A particle in a convex pentagon

The vertices are A(0, 0), B(6, 3), C(4, 5), D(3, 5) and E(0, 1). Bound the lowest eigenvalue λ of the continuum −∇² with hard walls.

Bounds are rounded outwards (lower ones down, upper ones up), and mean energies are rounded up. Gaps and errors come from the printed bounds.

Each side has a linear function d that vanishes on it, and a point's distance from it is d/|∇d|.

side | function | length | value at (7/2, 7/2) | length/distance
AB | d₁ = 2y − x | 3√5 | 7/2 | 30/7
BC | d₂ = 9 − x − y | 2√2 | 2 | 2
CD | d₃ = 5 − y | 1 | 3/2 | 2/3
DE | d₄ = 4x + 3 − 3y | 5 | 13/2 | 50/13
EA | d₅ = x | 1 | 7/2 | 2/7

The area is S = 13, the perimeter P = 16.537, and the last column adds up to Q = 11.084. As 7d₁ + 5d₂ + 3d₄ = 54, the inradius is R ≤ 54/(7√5 + 5√2 + 15) ≤ 1.432. With j = 2.4048255… the first zero of J₀, the classical inequalities for convex regions give:

name | inequality | bound
Hersch | λ ≥ (π/2R)² | 1.203
Makai | λ ≥ (πP/4S)² | 0.9981
Faber–Krahn | λ ≥ πj²/S | 1.397
Pólya–Szegő | λ ≤ j²Q/2S | 2.466
Pólya | λ ≤ (πP/2S)² | 3.993

Next, |∇ψ|² = (∂yψ)² + (∂xψ)². The longest chords in these directions are (7/2)×(0, 1) (between D and (3, 3/2)) and (9/2)×(1, 0) (between B and (3/2, 3)). On a chord t×v, the squared derivative along v costs at least π²/t², so λ ≥ π²(4/49 + 4/81) ≥ 1.293.

Barta's bound is the infimum of −∇²φ/φ for a positive φ. With φ = d₁ d₂^0.9 d₄ that ratio is

0.18/d₂² + 1.8/(d₁d₂) + 20/(d₁d₄) + 1.8/(d₂d₄).

Exact Bernstein coefficients on 12 triangles show it to be at least 1.31. At (3.5, 3.4), where d = (3.3, 2.1, 1.6, 6.8, 3.5), it is 1.318. This bound is below Faber–Krahn's.

Crouzeix–Raviart elements prove λ₂ ≥ 3.56, so Temple's bound is mean − variance/(3.56 − mean). The trial states are d₁d₂d₃d₄d₅ times a polynomial. The mean energy and variance below belong to the polynomial that is best for Temple, and Rayleigh's upper bound has its own.

degree | terms | mean | variance | Temple | Rayleigh | gap/Rayleigh | time
0 | 1 | 2.732 | 7.69 | no bound | 2.732 | – | 6 ms
1 | 3 | 2.157 | 0.6134 | 1.719 | 2.107 | 18% | 6 ms
2 | 6 | 2.141 | 0.398 | 1.860 | 2.030 | 8.4% | 10 ms
4 | 15 | 2.4182 | 0.552 | 1.934 | 2.007 | 3.6% | 20 ms
6 | 28 | 2.470 | 0.550 | 1.965 | 2.002 | 1.8% | 30 ms
8 | 45 | 2.432 | 0.5205 | 1.970 | 2.00044 | 1.5% | 40 ms

Lehmann–Goerisch with 716 quintic finite-element functions gives 1.999701 ≤ λ ≤ 1.999703. Measured from the latter, Temple's error at degree 8 is about 40 times Rayleigh's. At E, with 143.1°, ψ grows as r^1.26, but these polynomials as r².